Seven quantum particles joined as a network of 13 bonds: bounds from springs

Seven distinguishable particles of mass 1 move in the three-dimensional continuum at zero total momentum. They are bonded along 12, 14, 15, 16, 23, 26, 34, 35, 36, 46, 47, 56, 57, and H = Σpᵢ²/2mᵢ + Σ_bonds v(r), with ħ = 1. Bound the ground-state energy E for v = ln r and v = r^(3/2).

Bounds are rounded outwards (lower ones down, upper ones up), and the constants in their formulas in the safe direction. Percentages come from the printed numbers.

If the kinetic energy is at least Σap², with each p conjugate to its bond, then E is at least the sum of the lowest levels e(a) of ap² + v. The naive split divides each particle's 1/2m equally among its bonds. Any springs kr²/2 on the bonds give a split that wastes nothing: if their ground state has ⟨r²⟩ = (3/2)D on a bond, then a = kD²/2 and p = Σₗ⟨rₗ·r⟩pₗ/⟨r²⟩ (optimized Hall–Post). In the tables D, a and e are rounded down in turn, and sums count each bond of a row. For k = 1 the normal modes' z = ω² solve (z − 4)²(z − 6)(z³ − 12z² + 42z − 42) = 0, and are 1.74, 3.66, 4, 4, 6, 6.60, so Σω = ΣD ≈ 12.25.
bonds | naive a | D | a
12, 23 | 1/8 + 1/6 = 7/24 | 0.974426 | 0.474753
14, 15, 34, 35 | 1/8 + 1/8 = 1/4 | 0.928271 | 0.430843
16, 36 | 1/8 + 1/10 = 9/40 | 0.862372 | 0.371842
26 | 1/6 + 1/10 = 4/15 | 0.928550 | 0.431102
46, 56 | 1/8 + 1/10 = 9/40 | 0.882395 | 0.389310
47, 57 | 1/8 + 1/4 = 3/8 | 1.085195 | 0.588824

For v = ln r, scaling gives e(a) ≥ 1.04433 + (ln a)/2. The best springs obey k ∝ 1/D, solved by iteration (0.06 s) and rounded.
bond | naive e | e at k = 1 | tuned k | D | a | e
12 (×2) | 0.4282 | 0.6718 | 0.85 | 1.03685 | 0.45689 | 0.6526
14 (×4) | 0.3511 | 0.6233 | 0.91 | 0.97585 | 0.43328 | 0.6261
16 (×2) | 0.2985 | 0.5496 | 1 | 0.88448 | 0.39115 | 0.5749
26 | 0.3834 | 0.6236 | 0.91 | 0.97436 | 0.43196 | 0.6246
46 (×2) | 0.2985 | 0.5726 | 0.97 | 0.91396 | 0.40513 | 0.5925
47 (×2) | 0.5539 | 0.7795 | 0.7 | 1.26104 | 0.55657 | 0.7513
Summing over bonds gives E ≥ 4.9460 (naive), 8.2638 (k = 1) and 8.2716 (tuned k). Parabolas α + 0.567 kr²/2 that touch v lie above it, so envelope theory gives Σα + (3/2)Σω ≤ −2.0264 + 17.2635 × √0.567, and E ≤ 10.9730. A Gaussian with variances sD has ⟨H⟩ ≤ 4.3159/s + 6.5 ln s + 4.7363, so E ≤ 8.5746 at s = 0.664. Write it as exp(−ρ²/4s). Any function of this hyperradius ρ sees at most −0.95909∇² + 13 ln ρ − 13.683 in 18 dimensions, the operator that reproduces those terms, so E ≤ 8.5150.
Thus 8.2716 ≤ E ≤ 8.5150. Relative to ⟨T⟩ = 6.5, the three splits fall short by 55%, 3.9% and 3.7%, and the envelope misses by 38%. Tuning the springs closes 3% of the gap left at k = 1.

For v = r^(3/2), scaling gives e(a) ≥ 2.70809 a^(3/7). The best springs obey k ∝ 1/D^(1/4), solved by iteration (0.06 s) and rounded.
bond | naive e | e at k = 1 | tuned k | D | a | e
12 (×2) | 1.597 | 1.967915 | 0.97 | 0.986286 | 0.471788 | 1.962638
14 (×4) | 1.494 | 1.887742 | 0.98 | 0.938009 | 0.431131 | 1.888282
16 (×2) | 1.428 | 1.772274 | 1 | 0.867159 | 0.375982 | 1.780704
26 | 1.536 | 1.888228 | 0.98 | 0.937646 | 0.430798 | 1.887657
46 (×2) | 1.428 | 1.807488 | 0.99 | 0.889413 | 0.391572 | 1.811981
47 (×2) | 1.778 | 2.158169 | 0.94 | 1.114295 | 0.583577 | 2.149905
Summing over bonds gives E ≥ 19.974 (naive), 24.850888 (k = 1) and 24.851241 (tuned k). Parabolas α + 1.48 kr²/2 that touch v lie above it, so envelope theory gives Σα + (3/2)Σω ≤ 3.637 + 18.150 × √1.48, and E ≤ 25.718. A Gaussian with variances sD has ⟨H⟩ ≤ 4.53732/s + 26.9684 s^(3/4), so E ≤ 24.872 at s = 0.426. Functions of its hyperradius see at most −1.00830∇² + 3.11804 ρ^(3/2) in 18 dimensions, so E ≤ 24.867.
Thus 24.851241 ≤ E ≤ 24.867. Relative to the best upper bound, the three splits fall short by 20%, 0.065% and 0.063%, and the envelope misses by 3.4%. Tuning the springs closes 2% of the gap left at k = 1.